The best order of 7 unequal parallel dipoles on a ring

7 classical particles move on a circle of radius 1: 2 of kind A (moment q = 1), 2 of kind B (moment q = 2), 2 of kind C (moment q = 3) and 1 of kind D (moment q = 4). A pair at chord distance r adds qq′/r³. Find the order in the ground state, and enclose its energy E₀.

Bounds, including the cost of other orders, are rounded outwards (lower ones down, upper ones up), and the closest rival's energy down and its slack up. Percentages come from the printed bounds.

Clusters first. Each pair is best off diametrically opposite, which gives AA 1 × 0.125, AB 4 × 0.25, AC 4 × 0.375, AD 2 × 0.5, BB 1 × 0.5, BC 4 × 0.75, BD 2 × 1, CC 1 × 1.125, CD 2 × 1.5. So E₀ ≥ 13.25. The sum of a triple's three such pair energies has the minimum (certified as below) AAB 0.943 (×2), AAC 1.286 (×2), AAD 1.616 (×1), ABB 1.503 (×2), ABC 2.027 (×8), ABD 2.531 (×4), ACC 2.720 (×2), ACD 3.387 (×4), BBC 3.057 (×2), BBD 3.771 (×1), BCC 4.009 (×2), BCD 4.918 (×4), CCD 6.327 (×1). Each pair lies in 5 triples, and dividing the total by 5 gives E₀ ≥ 19.66. The 35 clusters of 4, divided by 10, give 27.49. The 21 clusters of 5, divided by 10, give 36.92.

In a fixed cyclic order a pair's angle θ stays between 0 and 2π, and with r = 2 sin(θ/2) its energy has a second derivative of at least (3/32)qq′. Under shifts δ with Σqδ = 0, the pairs' Taylor terms ½ × (3/32)qq′(δ − δ′)² add up to (3/4)Σqδ², as Σq = 16. So trial angles with net torques G (per radian) bound their whole order by E ≥ E_trial − Σ (1/3)G²/q. Take ACBBCAD at 0, 48, 103.3, 153.8, 209.2, 257.2, 308.6 degrees. For each later particle, a row gives the distance, the pair energy and the torque on that particle, each calculated from the angles.
A₁ | 0.813, 5.573, 18.7758 | 1.568, 0.518, 0.6151 | 1.948, 0.271, 0.0944 | 1.935, 0.414, −0.1617 | 1.563, 0.262, −0.3136 | 0.867, 6.131, −19.1086
C₂ | 0.928, 7.504, 21.4861 | 1.595, 1.478, 1.6769 | 1.973, 1.172, 0.2909 | 1.935, 0.414, −0.1617 | 1.525, 3.381, −4.3013
B₃ | 0.853, 6.442, 20.4877 | 1.596, 1.475, 1.6706 | 1.948, 0.27, 0.094 | 1.951, 1.077, −0.3624
B₄ | 0.93, 7.467, 21.3338 | 1.57, 0.517, 0.6128 | 1.952, 1.076, 0.3607
C₅ | 0.813, 5.573, 18.7758 | 1.525, 3.381, 4.3013
A₆ | 0.867, 6.131, 19.1086
particle | G | slack
A₁ | 0.0986 | 0.0032
C₂ | −0.2151 | 0.0051
B₃ | 0.2113 | 0.0074
B₄ | −0.0483 | 0.00039
C₅ | 0.0565 | 0.00035
A₆ | −0.1013 | 0.0034
D₇ | −0.0017 | 2.4×10⁻⁷
The rows' pair energies sum to 13.169 + 13.949 + 9.264 + 9.06 + 8.954 + 6.131. The minimum for ACBBCAD is therefore in [60.507, 60.528].

trial for ACBBCAD | lower | upper | gap/E₀
equal spacing | −13 | 62 | 124%
equilibrium rounded to 5° | 11 | 61 | 83%
equilibrium rounded to 1° | 59.1 | 60.6 | 2.5%
equilibrium rounded to 0.1° | 60.507 | 60.528 | 0.035%
Measured from the final upper bound, the cluster bounds leave 78%, 68%, 55% and 39%.

The closest rival, ACACBBD, taken at 0, 47.9, 95.5, 143.1, 198.5, 249.1, 308.6, has the torques 0.063, −0.088, −0.045, 0.162, −0.014, −0.075, −0.004, so it can't go below its energy less its slack, 60.647 − 0.007 = 60.64. Certifying all 48 orders (up to rotation and reflection) at their equilibria, in interval arithmetic, took 0.1 s. The table has the lowest 14 and the highest two.
rank | order | spacings, each to the nearest degree | E, at least
1 | ACBBCAD | 48, 55, 50, 55, 48, 51, 51 | 60.5268
2 | ACACBBD | 48, 48, 48, 55, 51, 60, 51 | 60.647
3 | ABCBCAD | 43, 55, 56, 56, 48, 51, 51 | 60.655
4 | ABDACBC | 43, 59, 51, 48, 55, 55, 47 | 60.786
5 | ABCACBD | 43, 55, 48, 48, 56, 60, 51 | 60.787
6 | ABBCCAD | 43, 50, 55, 61, 48, 51, 51 | 60.797
7 | ABCADBC | 43, 55, 48, 51, 60, 56, 47 | 60.824
8 | ABCBDAC | 43, 55, 56, 60, 51, 48, 47 | 60.834
9 | ABCCBAD | 43, 55, 61, 55, 43, 51, 51 | 60.902
10 | ABBDACC | 43, 50, 59, 51, 48, 61, 47 | 60.935
11 | ABDBCAC | 43, 59, 60, 56, 48, 48, 47 | 60.939
12 | ABBCACD | 43, 50, 55, 48, 48, 65, 51 | 61.015
13 | ABCCABD | 43, 55, 61, 47, 43, 59, 51 | 61.019
14 | ABBCADC | 43, 50, 55, 48, 51, 65, 47 | 61.054
47 | AABCCDB | 36, 42, 55, 61, 65, 59, 42 | 62.20
48 | AABCDCB | 36, 42, 55, 65, 65, 55, 42 | 62.34
The first equilibrium's energy is at most 60.5269. So 60.5268 ≤ E₀ ≤ 60.5269, and the ground state is ACBBCAD. Any inequivalent order costs at least 0.12 more, about 0.20% of E₀.